Jaynes–Cummings–Hubbard model on the triangular superlattice at filling 2

Each site of the infinite triangular superlattice (a triangular lattice with A on one of its three sublattices and B on the others) holds any number of photons a, and one two-level atom with lowering operator σ, so that n = a†a + σ†σ counts excitations. An A site (1/3 of all) has 6 AB bonds, and a B site has 3 AB bonds and 3 BB bonds.
H = −Σ_AB K_ij − 3 Σ_BB K_ij + Σ u_i, with K_ij = a_i†a_j + h.c. and u = −200σ†σ − 200(a†σ + σ†a), to which B sites add −10n.
Bound e, the lowest energy per site at mean density ⟨n⟩ = 2.

Bounds and percentage ranges are rounded outwards (lower ends down, upper ends up), and the tail's coefficients down. Gaps and other percentages come from the printed numbers.

Anderson's bound writes H as a sum of overlapping cluster Hamiltonians h, each at least its lowest level. A chemical potential handles the density: replacing u by v = u + 84.3n shifts e by 168.6. Each h conserves N = Σ n, so small N can be diagonalized (levels at or near the minimum are rounded down, to certified floors). For the tail of large N, h is bounded by a sum of one-site floors, since ±K_ij ≤ n_i + n_j, and a tangent to the lower polariton, −100 − √(10000 + 40000n), gives u ≥ −1100401/3396 − (40000/849)n before the shift on B.
An AB bond, from A to B, has h = −K₁₂ + (1/6)v₁ + (1/12)v₂. For N = 0…6 the lowest levels are 0, −39.892, −60.685, −61.5754, −61.5748, −60.871, −59.622, and none is below −57.956 from there to N = 16. For whole n the floor is 5.1976n − 54.005 ≥ 1.2n − 54.005 on A and 1.2654n − 27.003 ≥ 1.2n − 27.003 on B, so h ≥ 1.2N − 81.008, which is at least −60.608 from N = 17 on.
A BB bond has h = −3K₁₂ + ¼(v₁ + v₂). For N = 0…8 the lowest levels are 0, −63.172, −124.755, −129.059, −131.314, −131.7225, −130.745, −128.68, −125.735. For whole n the floor is 3.7964n − 81.008 ≥ 3.6n − 81.008 on each end, so h ≥ 3.6N − 162.016, which is at least −129.616 from N = 9 on.
So e ≥ −168.6 + 2 × (−61.5754) − 131.7225 ≥ −423.474.

Trial states bound e from above. The best Gutzwiller product of one-site states that was found has probabilities P(0), P(1), … ≈ <0.001, 0.604, 0.360, 0.035, 0.001, <0.001, … with |⟨a⟩| = 0.71 and |⟨σ⟩| = 0.26 on A, and <0.001, 0.155, 0.486, 0.287, 0.064, 0.007, 0.001, <0.001, … with |⟨a⟩| = 1.18 and |⟨σ⟩| = 0.37 on B. From its unrounded amplitudes, on-site energy −409.8366 and hopping −11.7106 give e ≤ −421.547. Products of clusters of 2 and 1 sites, holding 1/3 of the BB bonds, give −421.591. Those of 3 and 1 sites, holding 4/9 of the BB bonds, give −421.608.

In the table, a cluster's bonds first have equal weights within a class, each with its share of its ends. Then each u, n and bond gets its own weight. The chemical potential is optimized for every entry. Sectors up to the listed N are certified one by one, on symmetric states, which hold the lowest level by Perron–Frobenius. An asterisk means that the tail's floor is reached, so a higher N could do better. Gaps from the reweighted bounds to −421.608 are relative to T = 11.7, the size of the hopping energy in the cluster product.
clusters | sites | N ≤ | states in the largest sector | e ≥ (equal) | e ≥ (reweighted) | gap | seconds
bonds | 2, 2 | 18 | 72 | −423.473 | −423.253* | 14% | 0.4
pairs of adjacent bonds of one class | 3, 3, 3 | 56 | 6329 | −422.953 | −422.730* | 9.6% | 41
triangles | 3 | 26 | 1379 | −422.974 | −422.974 | 12% | 0.5

For the pairs of adjacent bonds of one class, leaving the weights of n, of u or of the bonds unoptimized gives −422.855, −422.840 or −422.771. With all weights free, also making equivalent sites agree on every P(n) up to n = 5 gives −422.691. Thus −422.691 ≤ e ≤ −421.608, and the Gutzwiller bound is too high by 0.52% to 9.8% of T.

With the hopping scaled by s, using reweighted triangles:
s | e ≥ | Gutzwiller e ≤
1/4 | −414.419 | −413.806
1/2 | −416.998 | −416.000
3/4 | −419.924 | −418.678
5/4 | −426.091 | −424.516
3/2 | −429.249 | −427.547
2 | −435.652 | −433.726
As e is concave in s, the true hopping energy at s = 1 is at least (−435.652 + 421.608)/1 = −14.044 and at most (−421.608 + 414.419)/0.75 < −9.585.